Exactly solvable pieces for the SU(4) Heisenberg model on the J₁–J₂–J₃ honeycomb lattice, J = (1, 1/2, 3/4)

SU(4) spins, each with four colours, sit on the infinite J₁–J₂–J₃ honeycomb lattice. Its 2D cell has two sites (A1, A2), and A2(−1,0) is A2 shifted by (−1,0) cells. Each cell's twelve bonds form three symmetry classes:
class 1, J₁ = 1: A1–A2, A1–A2(−1,0), A1–A2(0,−1) (first neighbours, making a connected net)
class 2, J₂ = 1/2: A1–A1(1,0), A1–A1(0,1), A1–A1(1,−1), A2–A2(1,0), A2–A2(0,1), A2–A2(1,−1) (second neighbours, making separate nets)
class 3, J₃ = 3/4: A1–A2(1,−1), A1–A2(−1,1), A1–A2(−1,−1) (third neighbours, making separate nets)
H = Σ J Pᵢⱼ counts each bond once, and Pᵢⱼ swaps two sites' colours. Bound the ground-state energy per site, e.

Decimal bounds are rounded outwards (lower ones down, upper ones up). Gaps and percentages come from the printed numbers.

Let pₖ be the mean of ⟨P⟩ over class k. The classes have 3/2, 3 and 3/2 bonds per site, so e = (3/2)p₁ + (3/2)p₂ + (9/8)p₃. An operator inequality on a small piece, averaged over its symmetry copies, constrains p₁, p₂ and p₃ in any state. Minimizing e under such constraints gives a lower bound. A piece's sites are numbered as listed. The sum C of all swaps within a set equals Σ (column − row) over the boxes of its Young diagram, which has at most four rows, and subsets' diagrams combine by the Littlewood–Richardson rule. Diagrams are given by row lengths, in the order of the C terms.

Single bonds allow −1 ≤ p₁, p₂, p₃ ≤ 1, so e ≥ −33/8, with the optimum p = (−1, −1, −1).

Stars.
(a) On the six-arm star {A1, A2, A2(−1,0), A2(0,−1), A2(1,−1), A2(−1,1), A2(−1,−1)}, P₁₂+P₁₃+P₁₄+P₁₅+P₁₆+P₁₇ = C(1…7) − C(2…7) has minimum −3, at [2³,1] [2³] (C = −6, −3), [3,2,1,1] [3,2,1] (C = −3, 0) and [4,1³] [4,1,1] (C = 0, 3), and next −2. Its bonds 1–2, 1–3, 1–4 (class 1) and 1–5, 1–6, 1–7 (class 3) give 3p₁ + 3p₃ ≥ −3, which the last optimum's −6 violates.
(b) On the nine-arm star {A1, A2, A1(1,0), A1(−1,0), A1(0,1), A1(0,−1), A2(−1,0), A2(0,−1), A1(1,−1), A1(−1,1)}, P₁₂+P₁₃+P₁₄+P₁₅+P₁₆+P₁₇+P₁₈+P₁₉+P₁,₁₀ = C(1…10) − C(2…10) has minimum −3, at [3³,1] [3³] (C = −3, 0), [4,3,2,1] [4,3,2] (C = 0, 3), [4,4,1,1] [4,4,1] (C = 3, 6) and others, and next −2. Its bonds 1–2, 1–7, 1–8 (class 1) and 1–3, 1–4, 1–5, 1–6, 1–9, 1–10 (class 2) give 3p₁ + 6p₂ ≥ −3, which the last optimum's −9 violates.
(c) On the twelve-arm star {A1, A2, A1(1,0), A1(−1,0), A1(0,1), A1(0,−1), A2(−1,0), A2(0,−1), A1(1,−1), A1(−1,1), A2(1,−1), A2(−1,1), A2(−1,−1)}, P₁₂+P₁₃+P₁₄+P₁₅+P₁₆+P₁₇+P₁₈+P₁₉+P₁,₁₀+P₁,₁₁+P₁,₁₂+P₁,₁₃ = C(1…13) − C(2…13) has minimum −3, at [4³,1] [4³] (C = 3, 6), [5,4,3,1] [5,4,3] (C = 6, 9), [5,5,2,1] [5,5,2] (C = 9, 12) and others, and next −2. Its three class-1, six class-2 and three class-3 bonds give 3p₁ + 6p₂ + 3p₃ ≥ −3, which the last optimum's −12 violates.
By (a), (b) and (c), e = (1/4)(3p₁ + 3p₃) + (1/8)(3p₁ + 6p₂) + (1/8)(3p₁ + 6p₂ + 3p₃) ≥ −3/4 − 3/8 − 3/8 = −3/2, now at p = (−1, 0, 0).

Simplices.
(d) On the 6-site simplex {A1, A2, A1(1,0), A2(0,−1), A1(1,−1), A2(1,−1)}, the sum of the 15 swaps = C(1…6) has minimum −5, at [2,2,1,1], and next −3, for example at [2³]. Its six class-1, six class-2 and three class-3 bonds give 6p₁ + 6p₂ + 3p₃ ≥ −5, which the last optimum's −6 violates.
By (a), (c) and (d), e = (1/8)(3p₁ + 3p₃) + (1/8)(3p₁ + 6p₂ + 3p₃) + (1/8)(6p₁ + 6p₂ + 3p₃) ≥ −3/8 − 3/8 − 5/8 = −11/8, now at p = (−2/3, 0, −1/3).

Complete multipartite pieces.
(e) On the complete bipartite graph of 3 + 3 sites {A1, A1(1,0), A1(1,−1), A2, A2(0,−1), A2(1,−1)}, P₁₄+P₁₅+P₁₆+P₂₄+P₂₅+P₂₆+P₃₄+P₃₅+P₃₆ = C(1…6) − C(4…6) − C(1…3) has minimum −5, at [2,2,1,1] [2,1] [2,1] (C = −5, 0, 0), and next −3, for example at [3,1³] [3] [1³] (C = −3, 3, −3). Its bonds 1–4, 1–5, 2–4, 2–6, 3–5, 3–6 (class 1) and 1–6, 2–5, 3–4 (class 3) give 6p₁ + 3p₃ ≥ −5, which the last optimum's −5 just meets.
They gain nothing, as p = (−2/3, 0, −1/3) still satisfies all 25 inequalities kept for these pieces. The others aren't listed here.

Pieces with weighted inner bonds gain nothing, as p = (−2/3, 0, −1/3) still satisfies all 626 inequalities kept for these pieces, which aren't listed here.

Trial states give upper bounds.
A group of n sites, antisymmetrized in n colours, has P = −1 inside. Between groups of n and m sites with s colours in common, ⟨P⟩ = s/(nm).
Colour {A1, A1(0,−1), A2(0,−1)} with 1,2,3, {A2, A1(1,0), A2(1,0)} with 1,2,4, {A1(0,1), A1(−1,1), A2(−1,1)} with 2,3,4 and {A2(0,1), A1(0,2), A2(0,2)} with 1,3,4, and repeat by (2,−2) and (1,2). Then p₁ = (8 × (−1) + 10 × 2/9)/18 = −26/81, p₂ = (4 × (−1) + 32 × 2/9)/36 = 7/81 and p₃ = 2/9, so e ≤ −11/108 < −0.1018.
Colour {A1, A1(0,−1), A2(−1,0), A2(0,−1)} with 1,2,3,4, and repeat by (1,0) and (1,−2). Then p₁ = (3 × (−1) + 3 × 1/4)/6 = −3/8, p₂ = (2 × (−1) + 10 × 1/4)/12 = 1/24 and p₃ = (−1 + 5 × 1/4)/6 = 1/24, so e ≤ −29/64 < −0.4531.
Random colours have e = 33/32, and the second state gains 95/64 on that.

Each row keeps the pieces above it, except in the last column. Gaps run from the exact fractions above to the −29/64 of the second state, relative to that gain.
pieces added | inequalities kept for these pieces (the strongest for each left side) | e ≥ | gap | e ≥ from these and single bonds
single bonds | 6 | −4.1250 | 247% | −4.1250
stars | 22 | −1.5000 | 71% | −1.5000
simplices | 7 | −1.3750 | 62% | −1.6250
complete multipartite pieces | 25 | −1.3750 | 62% | −1.7500
pieces with weighted inner bonds | 626 | −1.3750 | 62% | −1.8291
The last column also rests on:
  4p₁ + 8p₂ + 4p₃ ≥ −6, from equal weights on the complete bipartite graph of 2 + 8 sites {A1, A2, A1(1,0), A1(0,1), A2(−1,0), A2(0,−1), A1(1,−1), A1(−1,1), A2(1,−1), A2(−1,1)}
  18p₁ + 6p₂ + 9p₃ ≥ −15, from weights 3 (1–4, 1–5, 1–6, 2–4, 2–5, 2–6, 3–4, 3–5, 3–6) and 2 (4–5, 4–6, 5–6) on the 6-site piece {A1, A1(1,0), A1(1,−1), A2, A2(0,−1), A2(1,−1)}
  17p₁ + 22p₂ + 9p₃ ≥ −18, from weights 3 (1–4, 1–5, 1–6, 1–7, 2–4, 2–5, 2–6, 2–7, 3–4, 3–5, 3–6, 3–7) and 2 (1–2, 1–3, 2–3, 5–6, 5–7, 6–7) on the 7-site piece {A1, A2, A1(1,0), A1(0,1), A2(0,−1), A1(1,−1), A2(1,−1)}
  for simplices, e = (3/8)p₃ + (1/4)(6p₁ + 6p₂ + 3p₃) ≥ −3/8 − 5/4 = −13/8
  for complete multipartite pieces, e = (1/8)(6p₁ + 3p₃) + (3/16)(4p₁ + 8p₂ + 4p₃) ≥ −5/8 − 9/8 = −7/4
  for pieces with weighted inner bonds, e = (135/392)p₃ + (5/196)(18p₁ + 6p₂ + 9p₃) + (3/49)(17p₁ + 22p₂ + 9p₃) ≥ −135/392 − 75/196 − 54/49 = −717/392
Of the inequalities kept in all rows together, 672 aren't printed above, as no bound in the table needs them.

So −1.3750 ≤ e ≤ −0.4531. The second state leaves slack 2 in (a), 9/4 in (c) and 25/8 in (d). Multiplied by 1/8, 1/8 and 1/8, that is 27%, 31% and 42% of the gap of 59/64. With e ≤ −29/64, single bonds and the lettered inequalities force p₁ ≤ 0.896; −0.698 ≤ p₂ ≤ 0.615; p₃ ≤ 0.931.

Varying J₂ alone also uses:
  6p₂ ≥ −3, from equal weights on the six-arm star {A1, A1(1,0), A1(−1,0), A1(0,1), A1(0,−1), A1(1,−1), A1(−1,1)}
The bound is then a broken line:
J₂ | optimal p | e ≥
0 to 3/4 | (−2/3, 0, −1/3) | −11/8
3/4 to 1 | (−2/3, −1/6, 0) | −1 − (1/2)J₂
1 to 2 | (0, −1/2, 0) | −(3/2)J₂